Sum-rule bounds on the frontier π polarizability of the naphthalene radical anion

The naphthalene radical anion, C₁₀H₈⁻, has the SMILES c1ccc2ccccc2c1 when neutral, whose order numbers its heavy atoms. It is held planar, with these (y, z) in Å and their images under y → −y and z → −z: C1 (−0.70, −2.47), C3 (1.40, −1.25), C4 (0.73, 0). Hydrogens lie on the outer bisectors, with C–H = 1.09 Å. Ĥ is the Coulomb Hamiltonian of 9 of its 11 valence π electrons (60 electrons in all are frozen) in 9 orbitals: π₂² π₃² π₄² π₅² π₆¹ of Hartree–Fock (ROHF) in 6-31G, and the 4 virtual π combinations closest to the STO-3G space. Its rounded integrals define a finite-basis problem, not the continuum one. Energies are in Eh, with totals counted from E(ROHF) = −383.147 Eh. The spin-averaged Fock levels are π₂ −0.267, π₃ −0.201, π₄ −0.148 (18% each on C4 and C9), π₅ −0.101, π₆ 0.162, π₇ 0.397 (19% each on C4 and C9), π₈ 0.462, π₉ 0.539 and π₁₀ 0.679 (20% each on C4 and C9). Percentages are uncertified weights of orbitals on atoms and, below, of vectors in excitations i → a of the ROHF determinant (only the largest are listed).

ψ is the lowest of 2200 ²B₂g states (in D₂h). An excited state n, at ω above it, has strength s = |⟨n|Z|ψ⟩|², where Z sums the electrons' coordinates. Bound α_zz = 2Σs/ω, and likewise α_yy, in atomic units, from the sums m_k = Σsωᵏ, which are expectation values in ψ, and a sharp floor under ω. Bounds are rounded outwards. Widths are taken from the printed bounds; other table entries, intermediate steps and diagnostics use unrounded values.

Z takes ψ into 2200 excited ²B₃u states, as 38% π₅ → π₇, 25% π₆ → π₈ and 21% π₄ → π₆. The lowest (72% π₆ → π₈) has ω ≥ Δ = 0.162. Both ψ and Δ come from an untimed diagonalization, and are then verified. The sums are m₀ = 12.6923, m₁ = 4.04799, m₂ = 1.47265 and m₃ = 0.676963. Putting every ω at Δ gives Unsöld's α_zz ≤ 2m₀/Δ = 25.385/0.162 ≈ 157. The mean is a₁ = m₁/m₀ = 0.31893, so by convexity α_zz ≥ 25.385/0.31893 ≈ 79.5. With the variance b₁² = m₂/m₀ − a₁² ≈ 0.01431, the worst case is a 2×2 matrix with elements a₁, b₁ and a* that has one level at Δ. That needs a* = 0.162 + 0.01431/(0.31893 − 0.162) ≈ 0.2532, so α_zz ≤ 25.385/(0.31893 − 0.01431/0.2532) ≈ 96.8. From m₃ the true element is a₂ ≈ 0.8225, and 25.385/(0.31893 − 0.01431/0.8225) ≈ 84.1 is a lower bound again. In general the sums through m_2k fix k Lanczos steps, and α_zz = 2m₀/(a₁ − b₁²/(a₂ − b₂²/…)). As the derivatives of 1/ω alternate in sign, this is too low when cut off after a_k (Gauss), and too high when closed by the a* that puts a pole at Δ (Radau):
k | a_k | b_k | a* | α_zz ≥ | ≤ | width/middle
1 | 0.3189 | 0.1196 | 0.2532 | 79.5 | 96.8 | 20%
2 | 0.8225 | 0.4104 | 0.4579 | 84.1 | 88.4 | 5.0%
3 | 0.8859 | 0.5088 | 0.7670 | 85.6 | 87.2 | 1.9%
4 | 1.334 | 0.6060 | 0.8097 | 86.27 | 86.84 | 0.66%
5 | 1.495 | 0.7570 | 0.9988 | 86.49 | 86.72 | 0.27%
6 | 1.702 | 0.7760 | 1.018 | 86.583 | 86.676 | 0.11%
7 | 1.822 | 0.9214 | 1.218 | 86.619 | 86.660 | 0.047%
8 | 2.090 | 1.040 | 1.403 | 86.635 | 86.654 | 0.022%

The 8 steps take 38 ms. At k = 2, Gauss puts the rounded strengths 12.08 at 0.292 and 0.61 at 0.849, and Radau 2.10 at 0.162, 10.38 at 0.335 and 0.21 at 1.102. The uncertified spectrum's main lines are 0.680 at 0.162 (72% π₆ → π₈), 5.82 at 0.275 (67% π₅ → π₇) and 4.77 at 0.353 (63% π₅ → π₇). Radau's pole at Δ gives 29% of its bound, but the real level only 9.7% of α_zz. The upper side has 40% of the unrounded slack. The oscillator strengths sum to 2m₁ = 8.10, against 9 active electrons.

Y takes ψ into 2200 excited ²Au states, as 24% π₄ → π₇, 22% π₃ → π₈ and 21% π₆ → π₉. The lowest (80% π₅ → π₆) has ω ≥ Δ = 0.132. Here m₀ = 8.108, so α_yy ≤ 16.22/0.132 ≈ 123, and then:
k | a_k | b_k | a* | α_yy ≥ | ≤ | width/middle
1 | 0.3897 | 0.1449 | 0.2135 | 41.6 | 55.7 | 29%
2 | 0.5278 | 0.3819 | 0.5960 | 46.3 | 51.4 | 10%
3 | 0.8569 | 0.3692 | 0.6546 | 48.9 | 50.7 | 3.6%
4 | 1.215 | 0.5789 | 0.7303 | 49.66 | 50.29 | 1.3%
5 | 1.334 | 0.6972 | 0.9367 | 49.90 | 50.18 | 0.56%
6 | 1.642 | 0.7615 | 0.9540 | 50.00 | 50.13 | 0.26%

By each table's last row, the difference α_zz − α_yy lies in [36.505, 36.654], and its sign is settled at k = 1. At a frequency ν < 0.162, 2/ω becomes 1/(ω − ν) + 1/(ω + ν). At k = 8, the ν² coefficient of α_zz lies in [1256, 1268], and α_zz(ν) in:
ν | k = 1 | k = 2 | k = 8
0.049 | [81.5, 103.1] | [86.5, 92.3] | [89.802, 89.856]
0.097 | [87.7, 131.3] | [94.4, 108.5] | [101.30, 101.74]
0.15 | [102, 449] | [113, 260] | [147, 176]